Proving the ground-state spin of a seven-site cluster with 13 bonds as a site energy varies

The seven sites have one orbital each, and the 13 bonds are 1–2–…–7, 1–4, 2–5, 2–6, 2–7, 4–6, 4–7 and 5–7. The Hamiltonian is H = −t Σ hᵢⱼ + U Σ nᵢ↑nᵢ↓, where hᵢⱼ = Σσ (c†ᵢσ cⱼσ + h.c.) hops along a bond. Here t = 1 and U = 8, so energies are in units of t.

Let H(λ) be this Hamiltonian with the energy of sites 2 and 4 raised by λ. E(S) is the finite model's lowest energy with seven electrons and total spin S. Which spin is lowest at each point of 1.5 ≤ λ ≤ 6?

Lower bounds are rounded down, intervals where the spin is proved are rounded inwards, and those that contain a crossing outwards. Percentages come from the printed intervals.

Values on a grid prove nothing in between, but each E is a minimum of functions linear in λ, and so is concave. It therefore lies above the chord through any two lower bounds, between their points, and below the straight line ⟨H(λ)⟩ of any one trial state, whose slope is that state's occupation of the shifted sites. The lower bounds below come from verified Cholesky factorizations (the numbers of multiplets are 784 for S = 1/2 and 392 for S = 3/2; 2.1 s in all), and the lines from the lowest state at each point, rounded upwards.

λ | E(1/2) ≥ | line above E(1/2) | E(3/2) ≥ | line above E(3/2) | other spins ≥
1.5 | 0.1534 | −2.7678 + 1.9476λ | 0.2711 | −2.5487 + 1.88λ | 0.8783
3 | 3.0256 | −2.6132 + 1.8797λ | 3.0309 | −2.3603 + 1.7972λ | 3.6198
3.08 | 3.1758 | −2.6008 + 1.8756λ | 3.1745 | −2.3454 + 1.7923λ | 3.7618
4 | 4.8784 | −2.4189 + 1.8244λ | 4.7961 | −2.1312 + 1.7319λ | 5.3605
5 | 6.6708 | −2.1217 + 1.7586λ | 6.4919 | −1.7996 + 1.6584λ | 7.0188
5.8 | 7.8469 | 1.9203 + 1.0219λ | 7.7933 | −1.4558 + 1.5947λ | 8.2804
6 | 8.0473 | 2.1533 + 0.9824λ | 8.1106 | −1.3594 + 1.5784λ | 8.5866

The lines above E(1/2) from λ = 1.5 and 3 meet at λ ≈ 2.276878, at a height of 1.6666. The nearest rival chord, under E(3/2), is at 1.7005 there and clears both ends too, so S = 1/2 on that whole interval. Between λ = 6 and 5.8, the chord under E(3/2) minus the line 2.1533 + 0.9824λ above E(1/2) goes from 0.0629 to −0.05792, which gives S = 1/2 from 6 down to 5.896. Between λ = 5.8 and 6, the chord under E(1/2) minus the line −1.4558 + 1.5947λ above E(3/2) goes from 0.05344 to −0.0651, which gives S = 3/2 from 5.8 up to 5.890. The points were chosen one at a time, each near the middle of a long stretch that was still open. Using every interval's chords and the lines from its two ends, they decide this much:

point added | proved | share of the range left open
1.5 and 6 | S = 1/2 on (1.5, 2.07) and (5.92, 6) | 86%
4 | S = 1/2 on (1.5, 2.35) and (5.91, 6); S = 3/2 on (3.49, 4.55) | 56%
5 | S = 1/2 on (1.5, 2.35) and (5.91, 6); S = 3/2 on (3.49, 5.68) | 30%
3 | S = 1/2 on (1.5, 3.04) and (5.91, 6); S = 3/2 on (3.11, 5.68) | 6.7%
5.8 | S = 1/2 on (1.5, 3.043) and (5.896, 6); S = 3/2 on (3.103, 5.89) | 1.5%
3.08 | S = 1/2 on (1.5, 3.06) and (5.896, 6); S = 3/2 on (3.07, 5.89) | 0.36%

The doublet and the quartet cross somewhere in 3.060 ≤ λ ≤ 3.070. At λ = 3.08 their lines' slopes are 1.8756 and 1.7923, so raising λ favours the quartet. The quartet and the doublet cross somewhere in 5.890 ≤ λ ≤ 5.896. At λ = 5.8 their lines' slopes are 1.5947 and 1.0219, so raising λ favours the doublet.